Bottom of the lowest band, from local energies, in a hexagonal lattice with plane group p3m1

A particle in the infinite continuum has H = −∇² + V, where

V = 1.5 C₁ − 0.5 C₂ + 0.4 C₃
C₁ = sin x − sin y − sin(x − y)
C₂ = cos(2x − y) + cos(x − 2y) + cos(x + y)
C₃ = sin 2x − sin 2y − sin(2x − 2y)

The coordinates are the phases bᵢ·r of the cell's reciprocal basis, so ∇² = ∂x² + ∂x∂y + ∂y², with energies in units of ħ²b₁²/2m. Reciprocal vectors G = (h, j) have integer entries, and |G|² = h² + hj + j². Bound the least energy E₀, which is measured from V's mean.

Bounds are rounded outwards (lower ones down, upper ones up). Percentages come from the printed numbers.

Term by term V ≥ −(1.5×3 + 0.5×3 + 0.4×3) = −7.2, and subdividing the cell proves V ≥ v = −4.36. To improve on E₀ ≥ −4.36, write H = (∇ + ∇S)†·(∇ + ∇S) + ε, with S real and periodic. Here ε = V + ∇²S − |∇S|² is the local energy of exp(−S). The first term is nonnegative and annihilates exp(−S), so min ε ≤ E₀ ≤ max ε (Barta).

Build S from C₁, C₂ and C₃. Each symmetrized wave C below has −∇²C = tC, so its coefficient in ∇Cᵢ·∇Cⱼ is that in CᵢCⱼ times (tᵢ + tⱼ − t)/2.

wave | t | size at most
C₁ | 1 | 3
C₂ | 3 | 3
C₃ | 4 | 3
C₄ = cos x + cos y + cos(x − y) | 1 | 3
C₅ = cos 2x + cos 2y + cos(2x − 2y) | 4 | 3
C₆ = cos(3x − 2y) + cos(3x − y) + cos(2x − 3y) + cos(2x + y) + cos(x − 3y) + cos(x + 2y) | 7 | 6
C₇ = sin(3x − 2y) − sin(3x − y) + sin(2x − 3y) − sin(2x + y) − sin(x − 3y) + sin(x + 2y) | 7 | 6
C₈ = cos 3x + cos 3y + cos(3x − 3y) | 9 | 3
C₉ = cos(4x − 2y) + cos(2x − 4y) + cos(2x + 2y) | 12 | 3
C₁₀ = sin(4x − 3y) − sin(4x − y) + sin(3x − 4y) − sin(3x + y) − sin(x − 4y) + sin(x + 3y) | 13 | 6
C₁₁ = cos 4x + cos 4y + cos(4x − 4y) | 16 | 3

C₁² = 3/2 − C₄ + C₂ − (1/2) C₅, so |∇C₁|² = 3/2 − (1/2) C₄ − (1/2) C₂ + (1/2) C₅
C₁C₂ = C₁ − C₃ − (1/2) C₇, so ∇C₁·∇C₂ = (3/2) C₁ + (3/4) C₇
C₁C₃ = (1/2) C₄ − C₂ + (1/2) C₆ − (1/2) C₈, so ∇C₁·∇C₃ = C₄ − C₂ − (1/2) C₆ + C₈
C₂² = 3/2 + C₂ + C₈ + (1/2) C₉, so |∇C₂|² = 9/2 + (3/2) C₂ − (3/2) C₈ − (3/2) C₉
C₂C₃ = −C₁ + (1/2) C₇ − (1/2) C₁₀, so ∇C₂·∇C₃ = −3 C₁ + (3/2) C₁₀
C₃² = 3/2 − C₅ + C₉ − (1/2) C₁₁, so |∇C₃|² = 6 − 2 C₅ − 2 C₉ + 2 C₁₁

For S = s₁C₁ + s₂C₂ + s₃C₃, ε has mean −1.5 s₁² − 4.5 s₂² − 6 s₃², and its terms include C₁ times 1.5 − s₁ − 3 s₁s₂ + 6 s₂s₃, C₂ times −0.5 − 3 s₂ + 0.5 s₁² + 2 s₁s₃ − 1.5 s₂² and C₃ times 0.4 − 4 s₃.

The coefficients 1.5, −1/6 and 0.1 would make ∇²S cancel V. Tuned for a term-by-term estimate, S = 0.19 C₁ − 0.16 C₂ + 0.1 C₃ gives
ε = −0.22935 + 1.3052 C₁ − 0.00235 C₂ − 0.01995 C₄ + 0.00195 C₅ + 0.019 C₆ + 0.0456 C₇ + 0.0004 C₈ + 0.0584 C₉ + 0.048 C₁₀ − 0.02 C₁₁.
The waves add up to at most 4.901 in size, so E₀ ≥ −5.14, which is no better than v.

Tuned for the true minimum, S = 0.9 C₁ + 0.076 C₂ − 0.021 C₃ gives
ε = −1.243638 + 0.385224 C₁ − 0.369464 C₂ + 0.484 C₃ + 0.4428 C₄ − 0.404118 C₅ − 0.0189 C₆ − 0.1026 C₇ + 0.046464 C₈ + 0.009546 C₉ + 0.004788 C₁₀ − 0.000882 C₁₁.
At (0, π), ε ≈ −2.51, and subdivision proves −2.52 ≤ ε ≤ 1.8 everywhere.

Since min ε is concave in S, it can be maximized numerically, and then proved by subdivision. The listed waves join S in order of their terms' sizes in the last ε above. The shortfall is measured from the upper end of −2.38288 ≤ E₀ ≤ −2.38287, which Ritz's method and a Schur complement give in 501 fully symmetric functions (the ground state is positive, so it has that symmetry).

waves in S | rounded coefficients of C₁, C₂, C₃ | E₀ ≥ | relative shortfall | time
C₁, C₂ and C₃ | 0.90, 0.076, −0.020 | −2.519 | 5.7% | 17 ms
+ C₄, C₅ | 0.86, 0.002, 0.046 | −2.431 | 2.0% | 49 ms
+ C₆, C₇, C₈ | 0.98, 0.048, 0.061 | −2.397 | 0.59% | 0.1 s
+ C₉, C₁₀, C₁₁ | 0.91, −0.013, 0.13 | −2.3915 | 0.36% | 0.4 s
+ 11 more from the previous row's ε | 1.0, 0.02, 0.13 | −2.3866 | 0.16% | 1.1 s

Add one wave to C₁, C₂ and C₃ and optimize again, for six of the eight others. C₄ with a rounded coefficient of 0.26 gives E₀ ≥ −2.446 (removing 54% of the shortfall), C₅ with −0.046 gives −2.457 (46%), C₇ with 0.0059 gives −2.506 (9.5%), C₈ with 0.0083 gives −2.489 (22%) and C₁₀ with −0.00096 gives −2.503 (12%). C₆ removes little or nothing.

Second-order perturbation theory gives −1.5²×(3/2)/1 − 0.5²×(3/2)/3 − 0.4²×(3/2)/4 ≈ −3.560, which is provably too low, by about 49% of |E₀|.